Casimir bounds for Cu₁₂ as a 3×4 grid

All 12 sites are Cu²⁺ (s = 1/2). H = Σ J Sᵢ·Sⱼ over 17 bonds (model values, cm⁻¹):
J = 10 on 1–2, 1–5, 2–3, 2–6, 3–4, 3–7, 4–8, 5–6, 5–9, 6–7, 6–10, 7–8, 7–11, 8–12, 9–10, 10–11, 11–12
Bound E₀, the lowest of its 4096 energies, by splitting H into solvable pieces.

Bounds, including those in the coupled state's steps, are rounded outwards (lower ones down, upper ones up). Gaps, the slack and its shares come from the printed numbers.

If H is a sum of pieces, E₀ is at least the sum of their lowest eigenvalues. S(A) sums the spins on the sites A, so S(A)² = Σ s(s+1) + 2Σ Sᵢ·Sⱼ. Two such spins of sizes a and b, coupled to c (written a ⊗ b → c), have S(A)·S(B) = [c(c+1) − a(a+1) − b(b+1)]/2. Images are under the 4 symmetries generated by (1 4)(2 3)(5 8)(6 7)(9 12)(10 11) and (1 9)(2 10)(3 11)(4 12).

Minimizing each bond, E₀ ≥ −17×10×(1/2)×(1/2 + 1) = −127.5. That would need S₆·S(2,5,7,10) = −4×0.75 = −3, below its minimum −1.5.

A star is a site with some of its neighbours. A linear program shares the couplings among stars:
  5 S₆·S(2,5,7,10) ≥ −5×(1/2)×(2 + 1) = −7.5; likewise S₇·S(3,6,8,11)
  5 S₂·S(1,3,6) ≥ −5×(1/2)×(3/2 + 1) = −6.25; likewise S₃·S(2,4,7), S₁₀·S(6,9,11) and S₁₁·S(7,10,12)
  5 S₅·S(1,6,9) ≥ −5×(1/2)×(3/2 + 1) = −6.25; likewise S₈·S(4,7,12)
  5 S₁·S(2,5) ≥ −5×(1/2)×(1 + 1) = −5; likewise S₄·S(3,8), S₉·S(5,10) and S₁₂·S(8,11)
Pairs in several pieces get their full J: 2×5 = 10 on 1–2, 1–5, 2–3, 2–6, 5–6, 6–7 (and pairs equivalent by symmetry). So E₀ ≥ −2×7.5 − 4×6.25 − 2×6.25 − 4×5 = −72.5. Bicliques such as S(1,6)·S(2,5) gain nothing.

Any state's mean energy bounds E₀ from above. A collinear state with 2, 4, 5, 7, 10, 12 down satisfies every bond and gives −17×2.5 = −42.5. In a coupled state Sᵢ acts as gᵢS(A) (projection theorem), with g = 1 at first. Joining A to B adds the energy K times the product S(A)·S(B), where K = Σ J gᵢgⱼ over the bonds between them:
  Align S(1,6,9) to 3/2: g = 1/3.
  Align S(4,7,12) to 3/2: g = 1/3.
  S(4,7,12) with S₈, 3/2 ⊗ 1/2 → 1: product (2 − 3.75 − 0.75)/2 = −1.25, K = 3×10×(1/3) = 10, energy −12.5; g scales by (3.75 − 1.25)/2 = 5/4 and −1/4.
  S(4,7,8,12) with S₁₀, 1 ⊗ 1/2 → 3/2: product (3.75 − 2 − 0.75)/2 = 0.5, K = 0, energy 0; g scales by (2 + 0.5)/3.75 = 2/3 and 1/3.
  S(1,6,9) with S₅, 3/2 ⊗ 1/2 → 1: product (2 − 3.75 − 0.75)/2 = −1.25, K = 3×10×(1/3) = 10, energy −12.5; g scales by (3.75 − 1.25)/2 = 5/4 and −1/4.
  S(4,7,8,10,12) with S₁₁, 3/2 ⊗ 1/2 → 1: product (2 − 3.75 − 0.75)/2 = −1.25, K = 2×10×(5/18) + 10×(1/3) = 80/9, energy −100/9; g scales by (3.75 − 1.25)/2 = 5/4 and −1/4.
  S(1,5,6,9) with S₃, 1 ⊗ 1/2 → 3/2: product (3.75 − 2 − 0.75)/2 = 0.5, K = 0, energy 0; g scales by (2 + 0.5)/3.75 = 2/3 and 1/3.
  S₂ with S(4,7,8,10,11,12), 1/2 ⊗ 1 → 3/2: product (3.75 − 0.75 − 2)/2 = 0.5, K = 0, energy 0; g scales by (0.75 + 0.5)/3.75 = 1/3 and 2/3.
  S(1,3,5,6,9) with S(2,4,7,8,10,11,12), 3/2 ⊗ 3/2 → 0: product (0 − 3.75 − 3.75)/2 = −3.75, K = 2×10×(5/18)×(1/3) + 10×(1/3)×(1/3) + 2×10×(25/108)×(1/3) + 10×(25/108)×(5/18) + 2×10×(5/18)×(5/18) = 6505/972, energy < −25.096.
So E₀ ≤ −2×12.5 − 100/9 − 25.096 < −61.207, with S = 0.

method | certified E₀ | relative gap to −66.916
17 bonds | ≥ −127.500 | 91%
+ 50 stars | ≥ −72.500 | 8.3%
+ 6 bicliques | ≥ −72.500 | 8.3%
+ mixtures of S(A)², S(B)², S(A)·S(B) on pairs, ≤ 6 connected sites, stars or bicliques (0.1 s) | ≥ −72.500 | 8.3%
SDP, ⟨O†O⟩ ≥ 0 for O linear in the spins (22 moments, <0.1 s) | ≥ −127.501 | 91%
SDP, O quadratic (427 moments, 0.4 s) | ≥ −67.309 | 0.59%
collinear | ≤ −42.500 | 36%
coupled | ≤ −61.207 | 8.5%
diagonalization (blocks ≤ 297, <0.1 s) | −66.917 to −66.916 | 0

Uncertified ⟨Sᵢ·Sⱼ⟩, averaged over images, in the ground state (coupled state in brackets): −0.494 (−0.318) on 1–2, −0.416 (−0.417) on 1–5, −0.296 (−0.417) on 2–3, −0.359 (−0.318) on 2–6, −0.364 (−0.417) on 5–6, −0.296 (−0.241) on 6–7. The last split's slack, −66.916 + 72.5 = 5.584, divides among its pieces by how far their means in that state (from unrounded correlations) exceed their minima:
piece | mean | minimum | share with images
5 S₂·S(1,3,6) | −5.745 | −6.25 | 36%
5 S₁·S(2,5) | −4.55 | −5 | 32%
5 S₆·S(2,5,7,10) | −6.89 | −7.5 | 22%
5 S₅·S(1,6,9) | −5.98 | −6.25 | 10%

Diagonalization finds S = 0 for the ground state. It puts other total spins, led by 1, above −61.698, so at least 5.218 cm⁻¹ higher.